Diffusion coefficient of an exclusion process with neighbour-dependent hopping

Each site of an infinite chain is empty (0) or holds a particle (1). Strings of adjacent sites change at these rates:
0100 ⇌ 0010: 4 both ways
0101 ⇌ 0011: 1 both ways
1100 ⇌ 1010: 4 both ways
1101 ⇌ 1011: 4 both ways
In equilibrium the sites are independent, and 0, 1 have probabilities 1/3, 2/3. Particles are conserved, so there is no gap: if nothing else is conserved, hydrodynamics predicts that a wave of small wave number k relaxes at the rate Dk². Bound the Green–Kubo coefficient D.

Bounds are rounded outwards (lower ones down, upper ones up). Percentages come from the printed bounds, and the one after “at least” is rounded down.

The density is 2/3, and the particle number's variance per site is χ = 2/9. By the Varadhan–Spohn formula, Dχ is the infimum of ΣPc(d + δG)². The sum is over the forward moves, of probability P, rate c and particle displacement d, and δG is the change in any weighted count G of local patterns. G = 0 gives Dχ ≤ (2/81)(4) + (4/81) + (4/81)(4) + (8/81)(4) = 20/27, so D ≤ 10/3.

Upper bounds. Let N count a pattern, with * for any site. Scaling one count optimally removes b²/A, where b = ΣPc·d·δG and A = ΣPc·δG². For G = N(11), the flux Pc splits by (d, δG) as (1, −1): 16/81, (1, 0): 40/81, (1, 1): 4/81. The best distinct gains from a pattern of up to 4 sites that contains no 0, alone or less its mirror image:
G | b | A | D ≤
N(11) | −4/27 | 20/81 | 2.934
N(1*1) | 4/27 | 140/243 | 3.162
N(111) | −8/81 | 248/729 | 3.205
N(11*1) | −8/243 | 200/729 | 3.316
N(1111) | −16/243 | 2000/6561 | 3.270
N(1*11) − N(11*1) | 16/243 | 784/2187 | 3.279
Together, N(11) and N(1*11) − N(11*1) have A = [[540,144], [144,784]]/2187 and b = (−4/27, 16/243). The weights −A⁻¹b = (159/233, −72/233) remove b·A⁻¹b, and give D ≤ 2.787.

Lower bounds. Take other reversible rates a, of either sign, on the same moves, such that forward minus backward rates in a window equal h(window less its last site) − h(window less its first). Then ΣPa·δG = 0 for every G, and Cauchy–Schwarz gives Dχ ≥ (ΣPad)²/Σ(Pa²/c).
With each rule padded to 4 sites, take a = 1 for 0100→0010, 2 for 0101→0011, 2 for 1100→1010, 3 for 1101→1011. Then h = [*1*] + [*11] − [1*1] + [11*], where brackets test a pattern. So Dχ ≥ (14/27)²/(77/162), and D ≥ 28/11.
With each rule padded to 6 sites, take a = 7 for 001000→000100, 5 for 001001→000101, 5 for 101000→100100, 3 for 101001→100101, 5 for 001010→000110, 6 for 001011→000111, 3 for 101010→100110, 4 for 101011→100111, 5 for 011000→010100, 3 for 011001→010101, 6 for 111000→110100, 4 for 111001→110101, 6 for 011010→010110, 7 for 011011→010111, 7 for 111010→110110, 8 for 111011→110111. Then h = 7[**1**] − 2[**1*1] − 2[**11*] + 3[**111] + 2[*1**1] − 3[*1*11] − 2[*11**] + 3[*111*] + 2[1**1*] − 2[1*1**] − 3[11*1*] + 3[111**]. So Dχ ≥ (34/27)²/(1309/486), and D ≥ 204/77.

Optimizing over all patterns, or all such rates, within a window:
sites | independent choices of a | D ≥ | D ≤ | seconds
2 | – | – | 2.934 | <0.01
3 | – | – | 2.934 | <0.01
4 | 2 | 2.545 | 2.782 | <0.01
5 | – | – | 2.765 | 0.01
6 | 4 | 2.652 | 2.754 | 0.04
7 | – | – | 2.751 | 0.2
8 | 10 | 2.724 | 2.750 | 0.7
10 | 32 | 2.737 | – | 1

So 2.737 ≤ D ≤ 2.750, a width of 0.47% of the upper bound. The uncorrelated estimate G = 0 is too high by at least 21%. With the same rates at other densities (a on 8 sites, G on 7):
density | bound from G = 0 | D ≥ | D ≤
2/11 | 3.554 | 3.198 | 3.208
2/5 | 3.280 | 2.599 | 2.633
6/7 | 3.633 | 3.354 | 3.361
18/19 | 3.851 | 3.751 | 3.753